Stability against breakup of charges (−3, −1, +3, +1) of masses (10, 5, 3, 1) in a plane

Four point charges move in a continuous plane, with H = Σ pᵢ²/2mᵢ + Σᵢ<ⱼ qᵢqⱼ/rᵢⱼ and ħ = 1. Particles 1 to 4 have charges −3, −1, +3, +1 and masses 10, 5, 3, 1. E is the bottom of the spectrum, at zero total momentum. Labels such as 13 name groups of particles. Is there a bound state, and by how much?

All bounds are rounded outwards (lower ones down, upper ones up). Percentages come from the printed numbers and, except the first trial function's, are rounded down.

By the HVZ theorem the continuum starts at the lowest breakup into two fragments. A trial energy proves binding only against lower bounds on those. A fragment with no attraction counts as 0, and a pair with attraction −g/r and ν = 1/mᵢ + 1/mⱼ has −2g²/ν. Triples are bounded below by a verified local energy (Barta) or by their pairs. Upper bounds come from Gaussians or from their own breakups. Rounded outwards:
13: g = 9, ν = 13/30, energy [−373.8462, −373.8461]
14: g = 3, ν = 1.1, energy [−16.3637, −16.3636]
23: g = 3, ν = 8/15, energy −33.75
24: g = 1, ν = 1.2, energy [−1.6667, −1.6666]
123: [−374.7482, −373.8461], not shown to be below its pair 13
124: [−16.3903, −16.3636], not shown to be below its pair 14
134: [−374.8301, −373.8461], not shown to be below its pair 13
234: [−33.8048, −33.7500], not shown to be below its pair 23

The breakups are:
fragments | their charges | energy
13 + 24 | 0, 0 | [−375.5129, −375.5127]
134 + 2 | +1, −1 | [−374.8301, −373.8461]
123 + 4 | −1, +1 | [−374.7482, −373.8461]
14 + 23 | −2, +2 | [−50.1137, −50.1136]
234 + 1 | +3, −3 | [−33.8048, −33.7500]
124 + 3 | −3, +3 | [−16.3903, −16.3636]
12 + 34 | −4, +4 | 0
The lowest is 13 + 24.

A first trial function is exp(−Σ aᵢⱼrᵢⱼ²), with a₁₃ = 680, a₁₄ = 0.079, a₂₃ = 0.33, a₂₄ = 1.0 and the rest zero. Its kinetic energy is Σaν ≈ (680 × 13/30 + 0.079 × 1.1 + 0.33 × 8/15 + 1.0 × 1.2) ≈ 296. Each ⟨1/r⟩ is √(2π/Ω), where Ω is the pair's resistance in a network of conductances aᵢⱼ: Ω₁₂ = 2.481, Ω₁₃ = 0.001470, Ω₁₄ = 3.058, Ω₂₃ = 2.480, Ω₂₄ = 0.9401, Ω₃₄ = 3.057. The potential energy is 3 × 1.591 − 9 × 65.38 − 3 × 1.433 − 3 × 1.592 − 2.585 + 3 × 1.434 ≈ −591. The total, about −295, is 21% short of −375.5129.

Sums of such Gaussians, with every aᵢⱼ locally optimized as a random search adds terms, under a growing cap on their widths, give in ball arithmetic the upper bounds U. Margins are relative, and rounded down.
Gaussians | U | margin below −375.5129 | seconds
1 | −294.92 | −21.5% | 0.07
3 | −370.13 | −1.44% | 0.3
8 | −375.14 | −0.0994% | 0.7
20 | −375.4842 | −0.00765% | 1.6
60 | −375.5122 | −1.87×10⁻⁴% | 3.4
200 | −375.5125 | −1.07×10⁻⁴% | 7.5
With one Gaussian, this search's gain over the function above is lost in the rounding.

The best U stays 2.0×10⁻⁴ above the fragments' upper bound, with ⟨r₃₄⟩ = 14 in the last trial state. So no binding is found, though these bounds don't exclude it. A separate splitting of H into triples gives E ≥ −378.0, so the binding energy is at most 2.49.